A random-field ferromagnet on the honeycomb lattice, repeating every 18 sites

The infinite honeycomb lattice consists of the integer points (x, y) with x − y not divisible by 3, with metric R² = x² + xy + y². Spins σ = ±1 have H = −Σ J σσ′ − Σ η σ, with bonds on the pairs at R² = 1. The couplings have periods (3,3) and (−3,6). A cell's sites are a (1,0), b (0,1), c (2,1), d (0,2), e (1,2), f (3,2), g (−1,3), h (1,3), i (2,3), j (−1,4), k (0,4), l (2,4), m (−2,5), n (0,5), o (1,5), p (−1,6), q (1,6), r (0,7). Two letters name a bond, which may cross into the next cell. Unless listed, J = 1 and η = 0.

Sample 1: η = −2 on a, e, n; η = 2 on l, r; η = −3 on b, f; η = 3 on q.
Sample 2: η = −2 on e, m; η = 2 on r; η = −3 on g, j; η = 3 on a, b.
Sample 3: η = −1 on m, r; η = 1 on k; η = −2 on g, j; η = 3 on h.
Sample 4: η = −1 on b, m, p; η = 1 on f; η = −2 on h, i, o; η = 2 on d, n; η = −3 on g; η = 3 on a, l.

Bound each sample's ground-state energy per cell, E₀, over all configurations of the infinite lattice.

Per cell, E = −S + 2W, where S is the sum of the strengths |J| and |η|, and W is that sum over the broken (positive) terms. A path of bonds between opposite fields, written [a…b], must break a bond or an end's field. If such paths are weighted so that those through each term add to at most its strength, their total weight is at most W. Those tried here repeat no letter and have at most 6 terms.

Sample 1 has S = 46. Its shortest candidates have 3 terms ([bl], [fr]), and the best weights give W ≥ 2. Breaking bl, fr in every cell would pay for these, but gives [ecr] no break. Allowing up to 4, 5 terms (8, 18 candidates) gives 5, 6.
The certificate puts weight 1 on [bl], [fr], [ecr], [fil], [noq], [bdgq]. So E₀ ≥ −46 + 2·6 = −34.
Setting σ = +1 only on q, r breaks cr, fr, gq, oq, l (a single letter is a field), so W = 6 and E₀ = −34. The shortest paths proved 33% of W. A ground state can break terms with spare strength only at zero density, and here these are ab, am, ap, cp, de, eh, fm, gj, hi, hk, jk, jm, kn, lo, np, qr, a, b, e, f, n, q.

Sample 2 has S = 45. Its shortest candidate has 3 terms ([am]), and the best weights give W ≥ 1. Breaking am in every cell would pay for it, but gives [bdg] no break. Allowing up to 4, 5, 6 terms (8, 16, 30 candidates) gives 4, 5, 6.
The certificate puts weight 1 on [am], [bdg], [gqr], [mfr], [apce], [blihe]. So E₀ ≥ −45 + 2·6 = −33.
Setting σ = +1 only on a, b breaks am, ap, bd, bl, r, so W = 6 and E₀ = −33. The shortest paths proved 17% of W. Strength is spare on ab, cr, de, fi, gj, hk, jk, jm, kn, lo, no, np, oq, a, b, g, j.

Sample 3 has S = 37. Its shortest candidate has 3 terms ([jk]), and the best weights give W ≥ 1. Breaking jk in every cell would pay for it, but gives [gdeh] no break. Allowing up to 4, 5, 6 terms (4, 10, 22 candidates) gives 1, 3, 4.
The certificate puts weight 1 on [hkj], [gdeh], [hifm], [knpcr]. So E₀ ≥ −37 + 2·4 = −29.
Setting σ = +1 only on h, k breaks eh, hi, jk, kn, so W = 4 and E₀ = −29. The shortest paths proved 25% of W. Strength is spare on ab, am, ap, bd, bl, ce, fr, gj, gq, il, jm, lo, no, oq, qr, g, j.

Sample 4 has S = 50. Its shortest candidates have 3 terms ([ab], [am], [ap], [bd], [bl], [dg], [fi], [fm], [il], [lo], [no], [np]), and the best weights give W ≥ 8. Breaking am, dg, il, lo, no, b, f, p in every cell would pay for these, but gives [deh] no break. Allowing up to 4 terms (16 candidates) gives 10.
The certificate puts weight 1 on [am], [ab], [ap], [dg], [fi], [il], [lo], [no], [deh], [hkn]. So E₀ ≥ −50 + 2·10 = −30.
Setting σ = +1 only on a, b, d, l breaks am, ap, de, dg, il, lo, b, f, n, so W = 10 and E₀ = −30. The shortest paths proved 80% of W. Strength is spare on bd, bl, ce, cp, cr, fm, fr, gj, gq, hi, jk, jm, np, oq, qr, g, l.

All this took 0.1 s.